Diffusion coefficient of an exclusion process whose hops depend on four neighbours

Each site of an infinite chain is empty (0) or holds a particle (1). Strings of adjacent sites change at these rates:
001000 ⇌ 000100: 2 both ways
001001 ⇌ 000101: 3 both ways
001010 ⇌ 000110: 3 both ways
011000 ⇌ 010100: 3 both ways
011011 ⇌ 010111: 5 both ways
101000 ⇌ 100100: 3 both ways
101011 ⇌ 100111: 5 both ways
111001 ⇌ 110101: 5 both ways
111010 ⇌ 110110: 5 both ways
111011 ⇌ 110111: 3 both ways
In equilibrium the sites are independent, and 0, 1 have probabilities 1/3, 2/3. Particles are conserved, so there is no gap: if nothing else is conserved, hydrodynamics predicts that a wave of small wave number k relaxes at the rate Dk². Bound the Green–Kubo coefficient D.

Bounds are rounded outwards (lower ones down, upper ones up). Percentages come from the printed bounds, and the one after “at least” is rounded down.

The density is 2/3, and the particle number's variance per site is χ = 2/9. By the Varadhan–Spohn formula, Dχ is the infimum of ΣPc(d + δG)². The sum is over the forward moves, of probability P, rate c and particle displacement d, and δG is the change in any weighted count G of local patterns. G = 0 gives Dχ ≤ (2/729)(2) + (4/729)(3) + (4/729)(3) + (4/729)(3) + (16/729)(5) + (4/729)(3) + (16/729)(5) + (16/729)(5) + (16/729)(5) + (32/729)(3) = 52/81, so D ≤ 26/9.

Upper bounds. Let N count a pattern, with * for any site. Scaling one count optimally removes b²/A, where b = ΣPc·d·δG and A = ΣPc·δG². For G = N(1*111) − N(111*1), the flux Pc, in units of 1/59049, splits by (d, δG) as (1, −1): 6400, (1, 0): 26932, (1, 1): 4480, (1, 2): 96. The distinct gains from a pattern of up to 5 sites that contains no 0, alone or less its mirror image:
G | b | A | D ≤
N(1*111) | −32/2187 | 0.3008 | 2.886
N(1*111) − N(111*1) | −64/2187 | 0.1908 | 2.869
Together, N(1*111) − N(111*1), N(1**11) − N(11**1) and N(1*11) − N(11*1) have A = [[11264,6624,5184], [6624,11520,−3312], [5184,−3312,11232]]/59049 and b = (−64/2187, 0, 0). The weights −A⁻¹b = (0.673, −0.520, −0.464) remove b·A⁻¹b, and give D ≤ 2.801.

Lower bounds. Take other reversible rates a, of either sign, on the same moves, such that forward minus backward rates in a window equal h(window less its last site) − h(window less its first). Then ΣPa·δG = 0 for every G, and Cauchy–Schwarz gives Dχ ≥ (ΣPad)²/Σ(Pa²/c).
With each rule padded to 6 sites, take a = −2 for 001000→000100, −1 for 001001→000101, −1 for 001010→000110, −1 for 011000→010100, 1 for 011011→010111, −1 for 101000→100100, 1 for 101011→100111, 1 for 111001→110101, 1 for 111010→110110, 2 for 111011→110111. Then h = −2[**1**] + [**1*1] + [**11*] − [*1**1] + [*11**] − [1**1*] + [1*1**], where brackets test a pattern. So Dχ ≥ (4/27)²/(4/45), and D ≥ 10/9.

Optimizing over all patterns, or all such rates, within a window:
sites | independent choices of a | D ≥ | D ≤ | seconds
2 | – | – | 2.889 | <0.01
3 | – | – | 2.889 | <0.01
4 | – | – | 2.889 | <0.01
5 | – | – | 2.801 | 0.01
6 | 1 | 1.111 | 2.326 | 0.03
7 | – | – | 2.219 | 0.1
8 | 1 | 1.111 | 2.169 | 0.6
10 | 5 | 1.111 | – | 1

So 10/9 ≤ D ≤ 2.169, a width of 49% of the upper bound. The uncorrelated estimate G = 0 is too high by at least 33%. With the same rates at other densities (a on 8 sites, G on 7):
density | bound from G = 0 | D ≥ | D ≤
2/11 | 2.193 | 1.565 | 1.958
2/5 | 2.141 | 0.3642 | 1.466
6/7 | 3.450 | 2.564 | 3.192
18/19 | 3.314 | 2.884 | 3.260